A rank-one comparison for the transverse-field Ising model on a tree of six sites

Each site has a spin ½ with Pauli matrices X, Y, Z, and a string is a product of these. Enclose the lowest eigenvalue E₀ of
  (a) H = Z₁Z₂ + 2Z₂Z₃ − Z₃Z₄ + 2Z₄Z₅ + Z₄Z₆ − 5X₁ − 6X₂ − 5X₃ − 6X₄ − 6X₅ − 5X₆
  (b) H = 2Z₁Z₂ + 2Z₂Z₃ + Z₃Z₄ + 2Z₄Z₅ + 2Z₄Z₆ − 6X₁ − 5X₂ − 5X₃ − 5X₄ − 5X₅ − 5X₆
  (c) H = Z₁Z₂ + 2Z₂Z₃ + Z₃Z₄ + 2Z₄Z₅ + Z₄Z₆ − 5X₁ − 6X₂ − 6X₃ − 5X₄ − 6X₅ − 5X₆

Bounds, including intermediate ones, are rounded outwards (lower ones down, upper ones up). Percentages come from the rounded numbers as printed.

(a) Write H = T + V, with T the field. Flipping all spins changes neither. In the Z basis and in binary order from all up, with the first spin kept up, V = 5, 3, 1, −1, 1, 3, 5, 7, 3, 1, −1, −3, −5, −3, −1, 1, −1, −3, −5, −7, −5, −3, −1, 1, 5, 3, 1, −1, −3, −1, 1, 3. Adding the two minima gives E₀ ≥ −33 − 7 = −40.

By Perron–Frobenius the ground state is even under that flip, and an even excitation of T's ground state φ reverses at least two X's. In the even sector, T's lowest level is −33 and its next is Δ = 2(5 + 5) = 20 higher, so there T ≥ −13 − 20|φ⟩⟨φ|. With D = V + 20.56, this gives H + 33.56 ≥ D − Δ|φ⟩⟨φ|. As D is positive, the right side is nonnegative just when ⟨φ|D⁻¹|φ⟩ ≤ 1/Δ, and φ weights all configurations equally. Counting equal values of V together, 32⟨φ|D⁻¹|φ⟩ is
  1/13.56 + 3/15.56 + 5/17.56 + 7/19.56 + 7/21.56 + 5/23.56 + 3/25.56 + 1/27.56 ≤ 1.5998 ≤ 32/20,
which proves E₀ ≥ −33.56.

For an upper bound, take these blocks side by side (unnormalized, with Z = 1 on ↑):
  |↑⟩ + |↓⟩ on site 1, with ⟨X₁⟩ = 1, ⟨Z₁⟩ = 0
  4|↑↑⟩ + 5|↑↓⟩ + 5|↓↑⟩ + 4|↓↓⟩ on sites 2 and 3, with ⟨X₂⟩ = ⟨X₃⟩ = 40/41, ⟨Z₂⟩ = ⟨Z₃⟩ = 0, ⟨Z₂Z₃⟩ = −9/41
  5|↑↑⟩ + 6|↑↓⟩ + 6|↓↑⟩ + 5|↓↓⟩ on sites 4 and 5, with ⟨X₄⟩ = ⟨X₅⟩ = 60/61, ⟨Z₄⟩ = 0, ⟨Z₄Z₅⟩ = −11/61
  |↑⟩ + |↓⟩ on site 6, with ⟨X₆⟩ = 1, ⟨Z₆⟩ = 0
A term's mean is the product of its parts' means in the blocks. This gives ⟨H⟩ = 2·(−9/41) + 2·(−11/61) − 5 − 6·(40/41) − 5·(40/41) − 6·(60/61) − 6·(60/61) − 5 ≤ −33.3346.

Hence −33.56 ≤ E₀ ≤ −33.3346, a gap of 67% of the trial energy's depth below the lowest level of the field alone (at −33). Numerically (uncertified) E₀ ≈ −33.4851, so the upper bound has 67% of the slack.

(b) Now V = 9, 5, 5, 1, −1, 3, 3, 7, 3, −1, −1, −5, −3, 1, 1, 5, 1, −3, −3, −7, −9, −5, −5, −1, 3, −1, −1, −5, −3, 1, 1, 5. Adding the two minima gives E₀ ≥ −31 − 9 = −40.

In the even sector, T's lowest level is −31 and its next is Δ = 2(5 + 5) = 20 higher, so there T ≥ −11 − 20|φ⟩⟨φ|. With D = V + 20.88, this gives H + 31.88 ≥ D − Δ|φ⟩⟨φ|. Then 32⟨φ|D⁻¹|φ⟩ is
  1/11.88 + 1/13.88 + 4/15.88 + 4/17.88 + 6/19.88 + 6/21.88 + 4/23.88 + 4/25.88 + 1/27.88 + 1/29.88 ≤ 1.5993 ≤ 32/20,
which proves E₀ ≥ −31.88.

For an upper bound, take these blocks side by side:
  4|↑↑↑⟩ + 5|↑↑↓⟩ + 6|↑↓↑⟩ + 5|↑↓↓⟩ + 5|↓↑↑⟩ + 6|↓↑↓⟩ + 5|↓↓↑⟩ + 4|↓↓↓⟩ on sites 1, 2 and 3, with ⟨X₁⟩ = ⟨X₃⟩ = 50/51, ⟨X₂⟩ = 49/51, ⟨Z₃⟩ = 0, ⟨Z₁Z₂⟩ = ⟨Z₂Z₃⟩ = −10/51
  4|↑↑↑⟩ + 5|↑↑↓⟩ + 5|↑↓↑⟩ + 6|↑↓↓⟩ + 6|↓↑↑⟩ + 5|↓↑↓⟩ + 5|↓↓↑⟩ + 4|↓↓↓⟩ on sites 4, 5 and 6, with ⟨X₄⟩ = 49/51, ⟨Z₄⟩ = 0, ⟨X₅⟩ = ⟨X₆⟩ = 50/51, ⟨Z₄Z₅⟩ = ⟨Z₄Z₆⟩ = −10/51
This gives ⟨H⟩ = 2·(−10/51) + 2·(−10/51) + 2·(−10/51) + 2·(−10/51) − 6·(50/51) − 5·(49/51) − 5·(50/51) − 5·(49/51) − 5·(50/51) − 5·(50/51) = −540/17 ≤ −31.7647.

Hence −31.88 ≤ E₀ ≤ −31.7647, a gap of 15% of the trial energy's depth below the lowest level of the field alone (at −31). Numerically E₀ ≈ −31.8342, so the upper bound has 60% of the slack.

(c) Now V = 7, 5, 3, 1, −1, 1, 3, 5, 1, −1, −3, −5, −3, −1, 1, 3, 1, −1, −3, −5, −7, −5, −3, −1, 3, 1, −1, −3, −1, 1, 3, 5. Adding the two minima gives E₀ ≥ −33 − 7 = −40.

In the even sector, T's lowest level is −33 and its next is Δ = 2(5 + 5) = 20 higher, so there T ≥ −13 − 20|φ⟩⟨φ|. With D = V + 20.56, this gives H + 33.56 ≥ D − Δ|φ⟩⟨φ|. Then 32⟨φ|D⁻¹|φ⟩ is
  1/13.56 + 3/15.56 + 5/17.56 + 7/19.56 + 7/21.56 + 5/23.56 + 3/25.56 + 1/27.56 ≤ 1.5998 ≤ 32/20,
which proves E₀ ≥ −33.56.

For an upper bound, take these blocks side by side:
  |↑⟩ + |↓⟩ on site 1, with ⟨X₁⟩ = 1, ⟨Z₁⟩ = 0
  5|↑↑⟩ + 6|↑↓⟩ + 6|↓↑⟩ + 5|↓↓⟩ on sites 2 and 3, with ⟨X₂⟩ = ⟨X₃⟩ = 60/61, ⟨Z₂⟩ = ⟨Z₃⟩ = 0, ⟨Z₂Z₃⟩ = −11/61
  4|↑↑⟩ + 5|↑↓⟩ + 5|↓↑⟩ + 4|↓↓⟩ on sites 4 and 5, with ⟨X₄⟩ = ⟨X₅⟩ = 40/41, ⟨Z₄⟩ = 0, ⟨Z₄Z₅⟩ = −9/41
  |↑⟩ + |↓⟩ on site 6, with ⟨X₆⟩ = 1, ⟨Z₆⟩ = 0
This gives ⟨H⟩ = 2·(−11/61) + 2·(−9/41) − 5 − 6·(60/61) − 6·(60/61) − 5·(40/41) − 6·(40/41) − 5 ≤ −33.3346.

Hence −33.56 ≤ E₀ ≤ −33.3346, a gap of 67% of the trial energy's depth below the lowest level of the field alone (at −33). Numerically E₀ ≈ −33.4895, so the upper bound has 69% of the slack.